Sums of squares for the interacting cluster chain

Each site n ∈ ℤ has a spin ½, with Pauli matrices Xₙ, Yₙ, Zₙ, and

H = Σₙ [−XₙZₙ₊₁Xₙ₊₂ − 0.75 Zₙ − 1.5 ZₙZₙ₊₁].

Bound the ground-state energy per site, e, by writing H as a constant plus squares.

Bounds are rounded outwards (lower ones down, upper ones up), but values after ≈ are rounded to the nearest. Gaps come from the printed numbers.

Term by term, e ≥ −3.25. Anticommuting terms do better: (−X₁Z₂X₃ − 1.5Z₁Z₂)² = 3.25, which leaves −0.75Z₁, so e ≥ −0.75 − √3.25 ≥ −2.553.

A square A†A has a nonnegative mean, and a Pauli string's lies in [−1, 1]. Write ≃ for equality once summed over translates.
A = 6 − 3Z₁ − 3Z₁Z₂ − 2X₁Z₂X₃ has A†A = 58 − 36Z₁ + 18Z₂ − 36Z₁Z₂ − 24X₁Z₂X₃ ≃ 58 − 18Z₁ − 36Z₁Z₂ − 24X₁Z₂X₃.
The summand of H is then ≃ (1/24) A†A − 29/12, so e ≥ −29/12 ≈ −2.4167.

A better choice:
B = 10 − 3Z₁ − 4Z₃ − 2Z₃Z₄ − 5iY₁X₃ − 7X₁Z₂X₃ has B†B = 203 − 60Z₁ − 80Z₃ + 16Z₄ − 70Z₁Z₂ − 40Z₃Z₄ + 30X₁X₃ − 40Y₁Y₃ + 24Z₁Z₃ − 140X₁Z₂X₃ − 20Y₁Y₃Z₄ + 12Z₁Z₃Z₄ ≃ 203 − 124Z₁ − 110Z₁Z₂ + 30X₁X₃ − 40Y₁Y₃ + 24Z₁Z₃ − 140X₁Z₂X₃ − 20Y₁Y₃Z₄ + 12Z₁Z₃Z₄.
C = 10 − 9Z₃ + 5Z₄ − 5Z₃Z₄ + 2iY₁X₃ − Z₁Z₃ − 3X₃Z₄X₅ has C†C = 245 + 18Z₁ − 230Z₃ + 190Z₄ − 190Z₃Z₄ + 36Y₁Y₃ − 20Z₁Z₃ − 30X₃X₅ + 10Z₁Z₄ − 60X₃Z₄X₅ + 20Y₁Y₃Z₄ − 10Z₁Z₃Z₄ ≃ 245 − 22Z₁ − 190Z₁Z₂ − 30X₁X₃ + 36Y₁Y₃ − 20Z₁Z₃ + 10Z₁Z₄ − 60X₁Z₂X₃ + 20Y₁Y₃Z₄ − 10Z₁Z₃Z₄.
The summand of H is then ≃ 0.005 B†B + 0.005 C†C − 2.24 − 0.02 Z₁ + 0.02 Y₁Y₃ − 0.02 Z₁Z₃ − 0.05 Z₁Z₄ − 0.01 Z₁Z₃Z₄, so e ≥ −2.36, after subtracting the sizes of the leftover strings.

A better choice:
D = 8 − 7Z₁ − 5iY₁X₃ − 6X₁Z₂X₃ has D†D = 174 − 112Z₁ − 60Z₁Z₂ + 70X₁X₃ − 96X₁Z₂X₃.
E = 9 − 5Z₃ − 3Z₃Z₄ − 5iY₁X₃ − 7X₁Z₂X₃ has E†E = 189 − 90Z₃ + 30Z₄ − 70Z₁Z₂ − 54Z₃Z₄ − 50Y₁Y₃ − 126X₁Z₂X₃ − 30Y₁Y₃Z₄ ≃ 189 − 60Z₁ − 124Z₁Z₂ − 50Y₁Y₃ − 126X₁Z₂X₃ − 30Y₁Y₃Z₄.
F = 6 − 5Z₃ + 2Z₄ − 3Z₃Z₄ + iY₁X₃ − 2X₃Z₄X₅ has F†F = 79 − 72Z₃ + 54Z₄ − 56Z₃Z₄ + 10Y₁Y₃ − 8X₃X₅ − 24X₃Z₄X₅ + 6Y₁Y₃Z₄ ≃ 79 − 18Z₁ − 56Z₁Z₂ − 8X₁X₃ + 10Y₁Y₃ − 24X₁Z₂X₃ + 6Y₁Y₃Z₄.
The summand of H is then ≃ 0.0019 D†D + 0.00332 E†E + 0.0166 F†F − 2.26948 − 0.0392 Z₁ − 0.04472 Z₁Z₂ − 0.0002 X₁X₃ − 0.00088 X₁Z₂X₃, so e ≥ −2.26948 − 0.0392 − 0.04472 − 0.0002 − 0.00088 = −2.35448.

Matrix-product states of bond dimension χ give e ≤ −2.283 (χ = 2), −2.31803 (χ = 4) and −2.31807 (χ = 8 to 32). From its unrounded means, the best has ⟨D†D⟩ = 2.38, ⟨E†E⟩ = 3.56 and ⟨F†F⟩ = 1.005. With their weights these contribute 0.0045 + 0.0118 + 0.0167 = 0.0330 to its excess of about 0.0364 over −2.35448, and the leftover strings the rest. The best product state found has −2.25000, which puts the correlation energy at about 0.06807. Gaps to −2.31807 below are fractions of that.

A semidefinite program finds the best squares built from all strings, of limited length, in a window of sites, with leftover terms of H bounded by their size:

most factors | most sites spanned | window | strings | e ≥ | gap | time
1 | 1 | 4 | 13 | −3.25 | 14× | 0.02 s
1 | 1 | 12 | 37 | −3.25 | 14× | 0.02 s
2 | 2 | 4 | 40 | −2.390 | 106% | 0.02 s
2 | 2 | 10 | 112 | −2.3229 | 7.1% | 0.07 s
2 | 3 | 6 | 100 | −2.3280 | 15% | 0.06 s
3 | 3 | 4 | 112 | −2.390 | 106% | 0.04 s
3 | 3 | 6 | 208 | −2.3278 | 14% | 0.2 s
2 | 3 | 10 | 184 | −2.3196 | 2.2% | 0.2 s
3 | 3 | 8 | 304 | −2.3198 | 2.5% | 0.8 s
3 | 3 | 12 | 496 | −2.31828 | 0.31% | 5 s
3 | 4 | 6 | 397 | −2.3278 | 14% | 0.5 s
4 | 4 | 6 | 640 | −2.3278 | 14% | 2 s

So −2.31828 ≤ e ≤ −2.31807. The lower bound comes from the row (3, 3, 12), by a separate certificate that is not printed. The row (2, 3, 10) falls from −2.3196 to −2.3217 when the squares may not use Yₙ anywhere, −2.3213 without Xₙ, −2.3200 without YₙZₙ₊₁, −2.3200 without ZₙYₙ₊₁, −2.3199 without XₙZₙ₊₁, −2.3199 without ZₙXₙ₊₁, −2.3199 without YₙXₙ₊₂ and −2.3197 without ZₙZₙ₊₁. Other strings, which it uses no more than these, were not tested.

uncertified mean | best row's optimum | trial state
XₙZₙ₊₁Xₙ₊₂ | 0.140 | 0.139
Zₙ | 0.980 | 0.980
ZₙZₙ₊₁ | 0.962 | 0.962
XₙXₙ₊₂ | 0.133 | 0.133
YₙYₙ₊₂ | −0.128 | −0.128
YₙYₙ₊₂Zₙ₊₃ | −0.129 | −0.129